Masses 1, 2 and 4 with charges 1, 3 and 2 in a 3D trap, at coupling 0.2

In the 3D continuum (ħ = 1), with no exchange symmetry imposed,
H = p₁²/2 + p₂²/4 + p₃²/8 + r₁²/2 + 3r₂²/2 + r₃² + 0.6/r₁₂ + 0.4/r₁₃ + 1.2/r₂₃.
Bound the lowest energy E.

Final and intermediate bounds are rounded outwards (lower ones down, upper ones up), with their coefficients rounded in the safe direction. Gaps come from the printed bounds.

1. No repulsion. Dropping the positive repulsion leaves independent oscillators, so E ≥ (3/2)(1 + √6/2 + √2/2) ≥ 4.397.

2. Tangents. By convexity in r², g/r ≥ 3g/(2d) − gr²/(2d³):
d = 1.6: 0.6/r₁₂ ≥ 0.5625 − 0.147r₁₂²/2
d = 1.6: 0.4/r₁₃ ≥ 0.375 − 0.098r₁₃²/2
d = 1.3: 1.2/r₂₃ ≥ 1.3846 − 0.547r₂₃²/2
The potential is then at least 2.3221 + Σ Kᵢⱼrᵢ·rⱼ/2, with K = [0.755, 0.147, 0.098; 0.147, 2.306, 0.547; 0.098, 0.547, 1.355].

3. A sum of squares. For symmetric B and the mass matrix M, Σ ‖(∇ⱼ + (Br)ⱼ)ψ‖²/(2mⱼ) ≥ 0 says that the kinetic energy plus r·BM⁻¹Br/2 is at least (3/2)Σ Bᵢᵢ/mᵢ. B = [0.86, 0.07, 0.06; 0.07, 2.12, 0.33; 0.06, 0.33, 2.26] leaves
K − BM⁻¹B = [0.01205, 0.00765, 0.00095; 0.00765, 0.026675, 0.00655; 0.00095, 0.00655, 0.02005],
which is diagonally dominant, hence nonnegative. Dropping it, E ≥ 2.3221 + (3/2)(0.86 + 2.12/2 + 2.26/4) ≥ 6.049.

4. A Gaussian trial state. In exp(−r·Cr/20), ⟨pᵢ²⟩ = 0.15Cᵢᵢ, and each Cartesian component has the covariance 5C⁻¹. A component of rᵢⱼ has the variance σ² = 5(C⁻¹ᵢᵢ + C⁻¹ⱼⱼ − 2C⁻¹ᵢⱼ), and ⟨1/rᵢⱼ⟩ = √(2/π)/σ. Take C = [8, 1, 1; 1, 20, 4; 1, 4, 21], whose leading minors are 8, 159, 3199, with C⁻¹ = [404, −17, −16; −17, 167, −31; −16, −31, 159]/3199.
Kinetic energy: 0.075(8 + 20/2 + 21/4) ≤ 1.7438
Trap: (15/2)(404 + 3·167 + 2·159)/3199 ≤ 2.8674
Repulsion: √(1279.6/π)·(0.6/√605 + 0.4/√595 + 1.2/√388) ≤ 2.0528
So E ≤ 1.7438 + 2.8674 + 2.0528 = 6.664.

Result: 6.049 ≤ E ≤ 6.664. The gap is 27.1% of the trial energy's rise above step 1, 2.267.

Second case. With no exchange symmetry imposed,
H = p₁²/2 + p₂²/4 + p₃²/8 + r₁²/2 + 3r₂²/2 + r₃² + 1.5/r₁₂ + 1/r₁₃ + 3/r₂₃.

1. No repulsion. As in the last case.

2. Tangents. By convexity in r², g/r ≥ 3g/(2d) − gr²/(2d³):
d = 1.8: 1.5/r₁₂ ≥ 1.25 − 0.258r₁₂²/2
d = 2: 1/r₁₃ ≥ 0.75 − 0.125r₁₃²/2
d = 1.5: 3/r₂₃ ≥ 3 − 0.889r₂₃²/2
The potential is then at least 5 + Σ Kᵢⱼrᵢ·rⱼ/2, with K = [0.617, 0.258, 0.125; 0.258, 1.853, 0.889; 0.125, 0.889, 0.986].

3. A sum of squares. B = [0.77, 0.15, 0.06; 0.15, 1.85, 0.65; 0.06, 0.65, 1.74] leaves
K − BM⁻¹B = [0.01195, −0.006, 0.00395; −0.006, 0.013625, −0.004; 0.00395, −0.004, 0.01425],
which is diagonally dominant, hence nonnegative. Dropping it, E ≥ 5 + (3/2)(0.77 + 1.85/2 + 1.74/4) = 8.195.

4. A Gaussian trial state. Take C = [7, 2, 1; 2, 18, 7; 1, 7, 16], whose leading minors are 7, 122, 1619, with C⁻¹ = [239, −25, −4; −25, 111, −47; −4, −47, 122]/1619.
Kinetic energy: 0.075(7 + 18/2 + 16/4) = 1.5
Trap: (15/2)(239 + 3·111 + 2·122)/1619 ≤ 3.7802
Repulsion: √(647.6/π)·(1.5/√400 + 1/√369 + 3/√327) ≤ 4.2062
So E ≤ 1.5 + 3.7802 + 4.2062 ≤ 9.487.

Result: 8.195 ≤ E ≤ 9.487. The gap is 25.4% of the trial energy's rise above step 1, 5.09.

Third case. With no exchange symmetry imposed,
H = p₁²/2 + p₂²/4 + p₃²/8 + r₁²/2 + 3r₂²/2 + r₃² + 3/r₁₂ + 2/r₁₃ + 6/r₂₃.

1. No repulsion. Dropping the positive repulsion leaves independent oscillators, so E ≥ (3/2)(1 + √6/2 + √2/2) ≥ 4.39.

2. Tangents. By convexity in r², g/r ≥ 3g/(2d) − gr²/(2d³):
d = 2: 3/r₁₂ ≥ 2.25 − 0.375r₁₂²/2
d = 2: 2/r₁₃ ≥ 1.5 − 0.25r₁₃²/2
d = 1.9: 6/r₂₃ ≥ 4.736 − 0.875r₂₃²/2
The potential is then at least 8.486 + Σ Kᵢⱼrᵢ·rⱼ/2, with K = [0.375, 0.375, 0.25; 0.375, 1.75, 0.875; 0.25, 0.875, 0.875].

3. A sum of squares. B = [0.57, 0.24, 0.18; 0.24, 1.77, 0.65; 0.18, 0.65, 1.57] leaves
K − BM⁻¹B = [0.0132, −0.00345, −0.00125; −0.00345, 0.020325, 0.001425; −0.00125, 0.001425, 0.015125],
which is diagonally dominant, hence nonnegative. Dropping it, E ≥ 8.486 + (3/2)(0.57 + 1.77/2 + 1.57/4) ≥ 11.25.

4. A Gaussian trial state. Take C = [6, 3, 2; 3, 17, 8; 2, 8, 13], whose leading minors are 6, 93, 853, with C⁻¹ = [157, −23, −10; −23, 74, −42; −10, −42, 93]/853.
Kinetic energy: 0.075(6 + 17/2 + 13/4) ≤ 1.332
Trap: (15/2)(157 + 3·74 + 2·93)/853 ≤ 4.968
Repulsion: √(341.2/π)·(3/√277 + 2/√270 + 6/√251) ≤ 7.094
So E ≤ 1.332 + 4.968 + 7.094 ≤ 13.40.

Result: 11.25 ≤ E ≤ 13.40. The gap is 23.9% of the trial energy's rise above step 1, 9.01.